Stability against breakup of a biexciton with hole mass 2 and electron masses 5 and 1

Four point charges move in continuous three-dimensional space, with H = Σ pᵢ²/2mᵢ + Σᵢ<ⱼ qᵢqⱼ/rᵢⱼ and ħ = 1. Particles 1 to 4 have charges −1, +1, +1, −1 and masses 5, 2, 2, 1. E is the bottom of the spectrum, at zero total momentum, with identical particles symmetric in space. Labels such as 12 name groups of particles. Is there a bound state, and by how much?

All bounds are rounded outwards (lower ones down, upper ones up), with T and the required −V rounded up. Percentages come from the printed numbers and, except the first trial function's, are rounded down.

By the HVZ theorem the continuum starts at the lowest breakup into two fragments. A trial energy proves binding only against lower bounds on those. A fragment with no attraction counts as 0, and a pair with attraction −g/r and ν = 1/mᵢ + 1/mⱼ has −g²/(2ν). Triples are bounded below by a verified local energy (Barta) or by their pairs. Upper bounds come from Gaussians or from their own breakups. Rounded outwards:
12, 13: g = 1, ν = 0.7, energy [−0.71429, −0.71428]
24, 34: g = 1, ν = 1.5, energy [−0.33334, −0.33333]
123: [−0.75103, −0.74663], at least 4.5% below its pair 12
124, 134: [−0.71551, −0.71428], not shown to be below its pair 12
234: [−0.35441, −0.35268], at least 5.8% below its pair 24

The breakups, up to symmetry, are:
fragments | their charges | energy
12 + 34 | 0, 0 | [−1.04763, −1.04761]
123 + 4 | +1, −1 | [−0.75103, −0.74663]
124 + 3 | −1, +1 | [−0.71551, −0.71428]
234 + 1 | +1, −1 | [−0.35441, −0.35268]
14 + 23 | −2, +2 | 0
The lowest is 12 + 34.

A first trial function is exp(−Σ aᵢⱼrᵢⱼ²), with a₁₂ = a₁₃ = 0.26, a₂₄ = a₃₄ = 0.053 and the rest zero. Its kinetic energy is (3/2)Σaν ≈ (3/2)(2 × 0.26 × 0.7 + 2 × 0.053 × 1.5) ≈ 0.785. Each ⟨1/r⟩ is √(8/(πΩ)), where Ω is the pair's resistance in a network of conductances aᵢⱼ: Ω₁₂ = Ω₁₃ = 3.521, Ω₁₄ = 11.36, Ω₂₃ = 6.390, Ω₂₄ = Ω₃₄ = 11.03. The potential energy is −2 × 0.8504 + 0.4735 + 0.6313 − 2 × 0.4805 ≈ −1.557. The total, about −0.772, is 26% short of −1.04763.

Sums of such Gaussians, symmetrized and with every aᵢⱼ locally optimized as a random search adds terms, under a growing cap on their widths, give in ball arithmetic the upper bounds U. Margins are relative, and rounded down.
Gaussians | U | margin below −1.04763 | seconds
1 | −0.898 | −14.3% | 0.02
3 | −1.023 | −2.36% | 0.09
8 | −1.064 | 1.56% | 0.3
20 | −1.08113 | 3.19% | 1.1
60 | −1.08448 | 3.51% | 3.5
200 | −1.08476 | 3.54% | 14

U first passes −1.04763 with eight Gaussians. The system is bound, by at least 0.0371. A separate splitting of H into triples gives E ≥ −1.2213, so the binding energy is at most 0.174.

In the last trial state (⟨1/r⟩ is rounded so as to raise the energy, and ⟨r⟩ is uncertified):
pairs | qᵢqⱼ | ⟨1/r⟩ | ⟨r⟩ | ⟨r⟩ of the pair alone
12, 13 | −1 | 0.99790 | 1.80 | 1.05
14 | +1 | 0.42872 | 3.09 | –
23 | +1 | 0.48881 | 2.75 | –
24, 34 | −1 | 0.54561 | 2.73 | 2.25
Its potential energy is thus V ≤ −2.1694, and its kinetic energy is found to be T ≤ 1.0830/m₁ + 0.64116/m₂ + 0.64116/m₃ + 0.22702/m₄. For other masses the same state, best dilated, gives E ≤ −V²/(4T). That proves binding if it's below each breakup whose fragments don't have opposite charges, since a 1/r tail binds any that do. For example:
change | T | E ≤ | those breakups ≥ | verdict
m₁ × 0.8 | 1.1390 | −1.0329 | −1.0000 (12 + 34) | bound
m₁ × 1.25 | 1.0415 | −1.1296 | −1.0910 (12 + 34) | bound
m₂ × 0.8 | 1.1650 | −1.0099 | −1.0220 (13 + 24) | undecided
m₂ × 1.25 | 1.0207 | −1.1527 | −1.1667 (12 + 34) | undecided
m₄ × 0.8 | 1.1416 | −1.0306 | −1.0000 (12 + 34) | bound
m₄ × 1.25 | 1.0394 | −1.1319 | −1.0990 (12 + 34) | bound
m₂ and m₃ × 0.8 | 1.2451 | −0.9449 | −0.9138 (12 + 34) | bound
m₂ and m₃ × 1.25 | 0.95655 | −1.2300 | −1.1905 (12 + 34) | bound
At the original masses it's enough that −V ≥ 2.1322 > √(4 × 1.0848 × 1.04763). The repulsions add up to at most 0.9176 and can only raise thresholds, so they could all be 4.0% stronger.

Suppose that only one level of the trial state's symmetry lay below ρ = −1.04763, which isn't proved. With the state's variance of 0.0219 and ρ − U ≥ 0.0371, Temple's inequality would give E ≥ −1.0847616 − 0.0219/0.0371 ≥ −1.676, no better than −1.2213. A further calculation, which weights the residual by the inverse kinetic energy (Lehmann and Goerisch), would give −1.085397. Without the hypothesis, this shows only that some level lies between that value and ρ.